The ground-state spin of Fe₆ as a sulfide-bridged prismane

All 6 sites are Fe³⁺ (s = 5/2). H = Σ J Sᵢ·Sⱼ over 12 bonds (model values, cm⁻¹):
J = 400 on 1–2, 1–6, 2–3, 3–4, 4–5, 5–6
J = 300 on 1–3, 1–5, 2–4, 2–6, 3–5, 4–6
Without diagonalizing, which total spin from 0 to 15 has the least energy E(S)? M is the total Sᶻ.

Bounds are rounded outwards (lower ones down, upper ones up). Differences and the percentage come from the printed bounds.

Lieb–Mattis fails on the loop 1–2–3–1, with its 3 antiferromagnetic bonds. A best collinear state turns 2, 5 down and frustrates 1–3, 1–6, 3–4, 4–6, for an energy −26250 + 2×8750 = −8750 and |M| = 5. Others tie with it at |M| = 0.

S(A) sums the spins on the sites A, and a ⊗ b → c gives the sizes of two spins and of their sum. In a coupled state Sᵢ acts as gᵢS(A) (projection theorem), with g = 1 at first. Joining A to B adds the energy K times the product S(A)·S(B), where K = Σ J gᵢgⱼ over the bonds between them:
  Align S(1,4) to 5: g = 1/2.
  Align S(2,5) to 5: g = 1/2.
  Align S(3,6) to 5: g = 1/2.
  S(1,4) with S(2,5), 5 ⊗ 5 → 5: product (30 − 30 − 30)/2 = −15, K = 2×400×(1/2)×(1/2) + 2×300×(1/2)×(1/2) = 350, energy −5250; g scales by 1/2 and 1/2.
  S(1,2,4,5) with S(3,6), 5 ⊗ 5 → 0: product (0 − 30 − 30)/2 = −30, K = 4×300×(1/4)×(1/2) + 4×400×(1/4)×(1/2) = 350, energy −10500.
So min E ≤ −5250 − 10500 = −15750, with S = 0. A matrix-product state certifies E(0) ≤ −15783. Any sector with a lower bound above that is out.

Split H − 1050M into solvable pieces, whose minima add up to a lower bound. M′ is a piece's own M:
  100 S(1,2,3)² − 300M′ is least at spin 1/2: 100×0.75 − 300×(1/2) = −75; likewise S(1,2,6)², S(1,5,6)², S(2,3,4)², S(3,4,5)² and S(4,5,6)²
  50 S(1,3,5)² − 150M′ is least at spin 1/2: 50×0.75 − 150×(1/2) = −37.5; likewise S(2,4,6)²
Bonds in several pieces get their full J: 2×200 = 400 on 1–2; 200 + 100 = 300 on 1–3 (and bonds equivalent by symmetry). The pieces' fields total 3×300 + 150 = 1050 on every site. Subtract the squares' s(s+1) terms, 18375. The sum is −6×75 − 2×37.5 − 18375 = −18900, so at M = S, E(S) ≥ −18900 + 1050S. That reaches −15783 at S ≈ 2.97, and excludes S ≥ 3.

A moment bound minimizes ⟨H⟩ requiring only ⟨O†O⟩ ≥ 0 for spin polynomials O of a given degree (at degree 3, scalars and vectors on connected sites), and that S² acts as S(S+1) in the moments used. Optimality adds two facts about a sector's lowest state: ⟨[H, Sᵢ·Sⱼ×Sₖ]⟩ = 0, and ⟨[O, [H, O]]⟩ ≥ 0 for O = Σ c Sᵢ·Sⱼ. Certified bounds on E(S) (costs are for S = 0), with a dash where one wasn't run:
S | multiplets | degree 1 (3 moments, <0.1 s) ≥ | degree 2 (20, <0.1 s) ≥ | + optimality (20, <0.1 s) ≥ | + degree 3 (91, 2 s) ≥ | trial ≤
0 | 111 | −18376 | −15804 | −15804 | −15784 | −15783
1 | 315 | −18026 | −15455 | −15455 | −15434 | −15433
2 | 475 | −17326 | −14756 | – | – | –
3 | 575 | −16276 | −13705 | – | – | –
The spins not listed are already excluded.

Degree 1 removes none; degree 2 removes S = 1 and 2. E(0) is enclosed to 1 cm⁻¹ (0.0063% of 15783). So the ground state has S = 0. The lowest level of another spin lies between −15434 + 15783 = 349 and −15433 + 15784 = 351 cm⁻¹ higher.

Uncertified, symmetrized ⟨Sᵢ·Sⱼ⟩ at S = 0 in the last relaxation (trial state in brackets), for one bond of each symmetry class: −3.86 (−3.86) on 1–2, −3.63 (−3.63) on 1–3.